Rotating before bounding: seven Pauli strings on two qubits

Each site has a spin ½ with Pauli matrices X, Y, Z, and a string is a product of these. Enclose the lowest eigenvalue E₀ of
  (a) H = −2Y₁ − X₂ + 2Y₂ + X₁X₂ − 2Z₁X₂ − 2X₁Y₂ − 2Z₁Y₂
  (b) H = −Y₁ + X₂ + Y₂ + X₁X₂ − Z₁X₂ − X₁Y₂ − Z₁Y₂
  (c) H = Y₁ + X₂ − 2Y₂ − 2X₁X₂ − Z₁X₂ + 2X₁Y₂ + 2Z₁Y₂

Bounds, including intermediate ones, are rounded outwards (lower ones down, upper ones up). Percentages come from the rounded numbers as printed.

(a) A sum Σ aP of mutually anticommuting strings squares to Σ a², so it is at least −√(Σ a²). Splitting the terms into such groups,
  −2Y₁ − 2X₁Y₂ − 2Z₁Y₂ ≥ −√(4 + 4 + 4) = −2√3
  X₁X₂ − 2Z₁X₂ + 2Y₂ ≥ −√(1 + 4 + 4) = −3
  −X₂ ≥ −1
and E₀ ≥ −4 − 2√3 ≥ −7.4642.

A unitary U = exp(iθG/2) keeps the spectrum but changes this bound, so G and θ can be chosen to improve it. A string P that anticommutes with G becomes U†PU = cP + i·sPG, where c = cos θ and s = sin θ. G = Z₂ with c = 0.6, s = 0.8 sends
  −X₂ → −0.6X₂ − 0.8Y₂, 2Y₂ → 1.2Y₂ − 1.6X₂, X₁X₂ → 0.6X₁X₂ + 0.8X₁Y₂, −2Z₁X₂ → −1.2Z₁X₂ − 1.6Z₁Y₂, −2X₁Y₂ → −1.2X₁Y₂ + 1.6X₁X₂, −2Z₁Y₂ → −1.2Z₁Y₂ + 1.6Z₁X₂
and gives H′ = −2Y₁ − 2.2X₂ + 0.4Y₂ + 2.2X₁X₂ − 0.4X₁Y₂ + 0.4Z₁X₂ − 2.8Z₁Y₂.
G = Z₁Z₂ with c = 0.6, s = −0.8 sends
  −2Y₁ → −1.2Y₁ − 1.6X₁Z₂, −2.2X₂ → −1.32X₂ + 1.76Z₁Y₂, 0.4Y₂ → 0.24Y₂ + 0.32Z₁X₂, 0.4Z₁X₂ → 0.24Z₁X₂ − 0.32Y₂, −2.8Z₁Y₂ → −1.68Z₁Y₂ − 2.24X₂
and gives H″ = −1.2Y₁ − 1.6X₁Z₂ − 3.56X₂ + 0.08Z₁Y₂ − 0.08Y₂ + 0.56Z₁X₂ + 2.2X₁X₂ − 0.4X₁Y₂.

Grouping again,
  −1.2Y₁ + 2.2X₁X₂ + 0.56Z₁X₂ ≥ −2.568
  −3.56X₂ − 1.6X₁Z₂ − 0.4X₁Y₂ ≥ −3.924
  −0.08Y₂ ≥ −0.08
  0.08Z₁Y₂ ≥ −0.08
so E₀ ≥ −6.652.

For an upper bound, use the original H and take the state (unnormalized, with Z = 1 on ↑):
  −3i|↑↑⟩ + (−1 − 4i)|↑↓⟩ + (−1 + 4i)|↓↑⟩ + 5|↓↓⟩ on sites 1 and 2, with ⟨Y₁⟩ = ⟨Z₁X₂⟩ = ⟨Z₁Y₂⟩ = 1/2, ⟨X₂⟩ = 7/34, ⟨Y₂⟩ = −23/34, ⟨X₁X₂⟩ = −15/34, ⟨X₁Y₂⟩ = 23/34
This gives ⟨H⟩ = −2·(1/2) − 7/34 + 2·(−23/34) − 15/34 − 2·(1/2) − 2·(23/34) − 2·(1/2) = −108/17 ≤ −6.3529.

Hence −6.652 ≤ E₀ ≤ −6.3529, a gap of 4.7% of the trial energy's depth below the spectrum's mean (at 0). Numerically (uncertified) E₀ ≈ −6.3592, so the lower bound has 98% of the slack.

(b) Grouping the terms,
  X₂ − X₁Y₂ − Z₁Y₂ ≥ −√(1 + 1 + 1) = −√3
  X₁X₂ − Z₁X₂ + Y₂ ≥ −√(1 + 1 + 1) = −√3
  −Y₁ ≥ −1
and E₀ ≥ −1 − 2√3 ≥ −4.4642.

G = Z₂ with c = 0.6, s = −0.8 sends
  X₂ → 0.6X₂ − 0.8Y₂, Y₂ → 0.6Y₂ + 0.8X₂, X₁X₂ → 0.6X₁X₂ − 0.8X₁Y₂, −Z₁X₂ → −0.6Z₁X₂ + 0.8Z₁Y₂, −X₁Y₂ → −0.6X₁Y₂ − 0.8X₁X₂, −Z₁Y₂ → −0.6Z₁Y₂ − 0.8Z₁X₂
and gives H′ = −Y₁ + 1.4X₂ − 0.2Y₂ − 0.2X₁X₂ − 1.4X₁Y₂ − 1.4Z₁X₂ + 0.2Z₁Y₂.
G = Z₁Y₂ with c = 0.6, s = 0.8 sends
  −Y₁ → −0.6Y₁ + 0.8X₁Y₂, 1.4X₂ → 0.84X₂ − 1.12Z₁Z₂, −1.4X₁Y₂ → −0.84X₁Y₂ − 1.12Y₁, −1.4Z₁X₂ → −0.84Z₁X₂ + 1.12Z₂
and gives H″ = −1.72Y₁ − 0.04X₁Y₂ + 0.84X₂ − 1.12Z₁Z₂ − 0.2Y₂ − 0.2X₁X₂ − 0.84Z₁X₂ + 1.12Z₂ + 0.2Z₁Y₂.
G = Y₂ with c = 0.6, s = 0.8 sends
  0.84X₂ → 0.504X₂ − 0.672Z₂, −1.12Z₁Z₂ → −0.672Z₁Z₂ − 0.896Z₁X₂, −0.2X₁X₂ → −0.12X₁X₂ + 0.16X₁Z₂, −0.84Z₁X₂ → −0.504Z₁X₂ + 0.672Z₁Z₂, 1.12Z₂ → 0.672Z₂ + 0.896X₂
and gives H‴ = −1.72Y₁ − 0.04X₁Y₂ + 1.4X₂ − 1.4Z₁X₂ − 0.2Y₂ − 0.12X₁X₂ + 0.16X₁Z₂ + 0.2Z₁Y₂.

Grouping again,
  −1.72Y₁ − 1.4Z₁X₂ + 0.2Z₁Y₂ ≥ −2.227
  1.4X₂ + 0.16X₁Z₂ − 0.2Y₂ ≥ −1.424
  −0.12X₁X₂ − 0.04X₁Y₂ ≥ −0.127
so E₀ ≥ −3.778.

For an upper bound, use the original H and take the state:
  −3i|↑↓⟩ + (−3 + 3i)|↓↑⟩ + 4|↓↓⟩ on sites 1 and 2, with ⟨Y₁⟩ = ⟨Z₁X₂⟩ = ⟨Z₁Y₂⟩ = 24/43, ⟨X₂⟩ = ⟨Y₂⟩ = −24/43, ⟨X₁X₂⟩ = −18/43, ⟨X₁Y₂⟩ = 18/43
This gives ⟨H⟩ = −24/43 − 24/43 − 24/43 − 18/43 − 24/43 − 18/43 − 24/43 = −156/43 ≤ −3.6279.

Hence −3.778 ≤ E₀ ≤ −3.6279, a gap of 4.1% of the trial energy's depth below the spectrum's mean (at 0). Numerically E₀ ≈ −3.6503, so the lower bound has 85% of the slack.

(c) Grouping the terms,
  X₂ + 2X₁Y₂ + 2Z₁Y₂ ≥ −√(1 + 4 + 4) = −3
  −2X₁X₂ − Z₁X₂ − 2Y₂ ≥ −√(4 + 1 + 4) = −3
  Y₁ ≥ −1
and E₀ ≥ −7.

G = Z₂ with c = 0.6, s = 0.8 sends
  X₂ → 0.6X₂ + 0.8Y₂, −2Y₂ → −1.2Y₂ + 1.6X₂, −2X₁X₂ → −1.2X₁X₂ − 1.6X₁Y₂, −Z₁X₂ → −0.6Z₁X₂ − 0.8Z₁Y₂, 2X₁Y₂ → 1.2X₁Y₂ − 1.6X₁X₂, 2Z₁Y₂ → 1.2Z₁Y₂ − 1.6Z₁X₂
and gives H′ = Y₁ + 2.2X₂ − 0.4Y₂ − 2.8X₁X₂ − 0.4X₁Y₂ − 2.2Z₁X₂ + 0.4Z₁Y₂.
G = Z₁X₂ with c = 0.96, s = 0.28 sends
  Y₁ → 0.96Y₁ − 0.28X₁X₂, −0.4Y₂ → −0.384Y₂ − 0.112Z₁Z₂, −2.8X₁X₂ → −2.688X₁X₂ − 0.784Y₁, 0.4Z₁Y₂ → 0.384Z₁Y₂ + 0.112Z₂
and gives H″ = 0.176Y₁ − 2.968X₁X₂ + 2.2X₂ − 0.384Y₂ − 0.112Z₁Z₂ − 0.4X₁Y₂ − 2.2Z₁X₂ + 0.384Z₁Y₂ + 0.112Z₂.

Grouping again,
  0.176Y₁ − 0.112Z₁Z₂ ≥ −0.209
  2.2X₂ − 0.4X₁Y₂ + 0.384Z₁Y₂ ≥ −2.269
  −2.968X₁X₂ − 2.2Z₁X₂ + 0.112Z₂ − 0.384Y₂ ≥ −3.717
so E₀ ≥ −6.195.

For an upper bound, use the original H and take the state:
  (2 + i)|↑↑⟩ − 2|↑↓⟩ + (−2 − 4i)|↓↑⟩ + 4|↓↓⟩ on sites 1 and 2, with ⟨Y₁⟩ = −4/15, ⟨X₂⟩ = ⟨X₁Y₂⟩ = −8/15, ⟨Y₂⟩ = 4/5, ⟨X₁X₂⟩ = 8/15, ⟨Z₁X₂⟩ = 8/45, ⟨Z₁Y₂⟩ = −28/45
This gives ⟨H⟩ = −4/15 − 8/15 − 2·(4/5) − 2·(8/15) − 8/45 + 2·(−8/15) + 2·(−28/45) = −268/45 ≤ −5.9555.

Hence −6.195 ≤ E₀ ≤ −5.9555, a gap of 4.0% of the trial energy's depth below the spectrum's mean (at 0). Numerically E₀ ≈ −5.9777, so the lower bound has 91% of the slack.